Order of two Bloch levels at k = (0, 1, 0) in a face-centred orthorhombic lattice with space group F222

A particle in the infinite continuum has H = −∇² + V, with

V = −6 C₁ + 4 C₂
C₁ = sin x sin y sin z
C₂ = cos 3x cos y cos z

The coordinates are the phases bᵢ·r of the conventional cell's reciprocal basis, so ∇² = ∂x² + 0.75∂y² + 1.25∂z², with energies in units of ħ²b₁²/2m. Reciprocal vectors G = (h, j, l) have integer entries that are all even or all odd, and |G|² = h² + 0.75j² + 1.25l².

At Bloch vector k = (0, 1, 0), sector A is even under (x, y, z) → (−x, −y, z) and (−x, y, −z). Sector B is even under (−x, y, −z), and odd under (−x, −y, z). Bound their lowest levels, E_A and E_B, and Δ = E_B − E_A.

Bounds are rounded outwards (lower ones down, upper ones up). Percentages and bounds on Δ come from the printed numbers.

Term by term V ≥ −(6×1 + 4×1) = −10, and subdividing the cell proves V ≥ v = −6.01.

Sector A has symmetrized waves of kinetic energy 0.75, 2.25, 4.75, …, of which 15 are needed.

function | kinetic energy t | mean square
f₁ = cos y | 0.75 | 1/2
f₂ = cos 2x cos y | 4.75 | 1/4
f₃ = sin x sin 2y sin z | 5.25 | 1/8
f₄ = cos y cos 2z | 5.75 | 1/4
f₅ = cos 3y | 6.75 | 1/2
f₆ = cos 2x cos y cos 2z | 9.75 | 1/8
f₇ = sin 2x sin y sin 2z | 9.75 | 1/8
f₈ = cos 3x cos z | 10.25 | 1/4
f₉ = cos 2x cos 3y | 10.75 | 1/4
f₁₀ = cos 3y cos 2z | 11.75 | 1/4
f₁₁ = cos 3x cos 2y cos z | 13.25 | 1/8
f₁₂ = cos 2x cos 3y cos 2z | 15.75 | 1/8
f₁₃ = sin 2x sin 3y sin 2z | 15.75 | 1/8
f₁₄ = sin 4x sin y sin 2z | 21.75 | 1/8
f₁₅ = sin 4x sin 3y sin 2z | 27.75 | 1/8

C₁f₁ = (1/2) f₃
C₂f₁ = (1/2) f₈ + (1/2) f₁₁
Vf₁ = −3 f₃ + 2 f₈ + 2 f₁₁
C₁f₃ = (1/8) f₁ − (1/8) f₂ − (1/8) f₄ − (1/8) f₅ + (1/8) f₆ + (1/8) f₉ + (1/8) f₁₀ − (1/8) f₁₂
C₂f₃ = −(1/8) f₇ − (1/8) f₁₃ + (1/8) f₁₄ + (1/8) f₁₅
Vf₃ = −0.75 f₁ + 0.75 f₂ + 0.75 f₄ + 0.75 f₅ − 0.75 f₆ − 0.5 f₇ − 0.75 f₉ − 0.75 f₁₀ + 0.75 f₁₂ − 0.5 f₁₃ + 0.5 f₁₄ + 0.5 f₁₅

So f₁ has energy θ = 0.75, and squared couplings (after normalization) w₃ = 3²/4 = 2.25, w₈ = 2²/2 = 2 and w₁₁ = 2²/4 = 1. Orthogonal to f₁ and f₃, H ≥ t + v ≥ 2.25 − 6.01 = −3.76. So E = −3.77 is a lower bound if the Schur complement of H − E on f₁ and f₃ is nonnegative. Each other function lowers that by at most the product of its couplings over t + v − E, which leaves 1/2 × [[a, b], [b, c]], with
a = 4.52 − 2/8.01 − 1/11.01 ≥ 4.179
c = 2.255 − 0.28125/2.51 − 0.28125/3.51 − 0.5625/4.51 − 0.203125/7.51 − 0.28125/8.51 − 0.28125/9.51 − 0.203125/13.51 − 0.0625/19.51 − 0.0625/25.51 ≥ 1.827
b = −0.75
As a > 0 and ac ≥ b², E_A ≥ −3.77. From above, f₁ + u f₃ has energy (0.75 − 1.5 u + 1.3125 u²)/(1 + 0.25 u²), and u = 0.61 gives E_A ≤ 0.30.

Sector B starts at t = 0.75, 2.25, 4.75, …, of which nine are needed.

function | t | mean square
g₁ = sin y | 0.75 | 1/2
g₂ = sin x sin z | 2.25 | 1/4
g₃ = cos 2x sin y | 4.75 | 1/4
g₄ = sin x cos 2y sin z | 5.25 | 1/8
g₅ = sin y cos 2z | 5.75 | 1/4
g₆ = sin 2x cos y sin 2z | 9.75 | 1/8
g₇ = cos 2x sin y cos 2z | 9.75 | 1/8
g₈ = cos 3x sin 2y cos z | 13.25 | 1/8
g₉ = sin 4x cos y sin 2z | 21.75 | 1/8

C₁g₁ = (1/2) g₂ − (1/2) g₄
C₂g₁ = (1/2) g₈
Vg₁ = −3 g₂ + 3 g₄ + 2 g₈
C₁g₂ = (1/4) g₁ − (1/4) g₃ − (1/4) g₅ + (1/4) g₇
C₂g₂ = −(1/4) g₆ + (1/4) g₉
Vg₂ = −1.5 g₁ + 1.5 g₃ + 1.5 g₅ − g₆ − 1.5 g₇ + g₉

Here θ = 0.75, and w₂ = 3²/2 = 4.5, w₄ = 3²/4 = 2.25 and w₈ = 2²/4 = 1. Keeping g₁ and g₂, with E = −2.67 below 4.75 − 6.01:
a = 3.42 − 2.25/1.91 − 1/9.91 ≥ 2.141
c = 2.46 − 1.125/1.41 − 1.125/2.41 − 0.8125/6.41 − 0.25/18.41 ≥ 1.054
b = −1.5
As a > 0 and ac ≥ b², E_B ≥ −2.67. From above, g₁ + u g₂ has energy (0.75 − 3 u + 1.125 u²)/(1 + 0.5 u²), and u = 1 gives E_B ≤ −0.75.

So far −2.97 ≤ Δ ≤ 3.02, which leaves the order open. Now let P project on a sector's n functions of least kinetic energy, listed above or not. Ritz's upper bound ignores the rest. Schur's lower bound keeps the couplings to them, but lowers V to −6.01 among them. Aronszajn's lowers W = V + 6.01 ≥ 0 to WP(PWP)⁻¹PW, and also bounds the second level, which Temple's inequality needs.

sector | n | Ritz (upper) | Schur | Aronszajn | Temple | (upper − best lower)/splitting | time
A | 1 | 0.75 | −3.77 | −3.77 | no bound | 311% | 5 ms
A | 3 | 0.75 | −1.95 | −1.49 | no bound | 154% | 4 ms
A | 7 | 0.22 | −0.33 | −0.26 | −2.54 | 33% | 5 ms
A | 17 | −0.037 | −0.059 | −0.057 | −0.219 | 1.4% | 6 ms
A | 38 | −0.0484 | −0.0524 | −0.0523 | −0.1105 | 0.27% | 8 ms
A | 84 | −0.051594 | −0.051633 | −0.051633 | −0.052659 | 0.0027% | 17 ms
A | 186 | −0.0516275 | −0.0516288 | −0.0516288 | −0.0516829 | 8.9×10⁻⁵% | 62 ms
B | 1 | 0.75 | −4.70 | −3.98 | no bound | 325% | 5 ms
B | 3 | −0.89 | −2.54 | −2.13 | −36.76 | 85% | 5 ms
B | 7 | −1.36 | −1.60 | −1.58 | −1.82 | 15% | 5 ms
B | 17 | −1.488 | −1.511 | −1.510 | −1.568 | 1.5% | 6 ms
B | 38 | −1.5036 | −1.5052 | −1.5052 | −1.5138 | 0.11% | 9 ms
B | 84 | −1.504916 | −1.504937 | −1.504937 | −1.505153 | 0.0014% | 21 ms

Hence −1.4533095 ≤ Δ ≤ −1.4532872, and B is lower. Among all the levels at this k (uncertified), E_A is band 2 and E_B is band 1.

First-order perturbation theory gives Δ = 0, missing the splitting. Second order gives 0.75 − 2.25/4.5 − 2/9.5 − 1/12.5 ≈ −0.04053 for A, which is provably too high, by about 0.76% of |Δ|. For B it gives 0.75 − 4.5/1.5 − 2.25/4.5 − 1/12.5 ≈ −2.83000, which is provably too low, by about 91% of |Δ|.

Against E_A ≈ −0.052, at n = 7 the Ritz value, 0.215, is 0.267 too high and the Schur bound, −0.330, is 0.278 too low. The omitted part of the state has mean kinetic energy 11 and mean potential −0.8 (uncertified), where the bound assumes −6.01. Giving every omitted function the least of their kinetic energies, 9.75, makes the Schur bound −0.485, which multiplies its error by 1.6. Using the floor −10 instead makes the Schur bound −1.332, which multiplies its error by 4.6.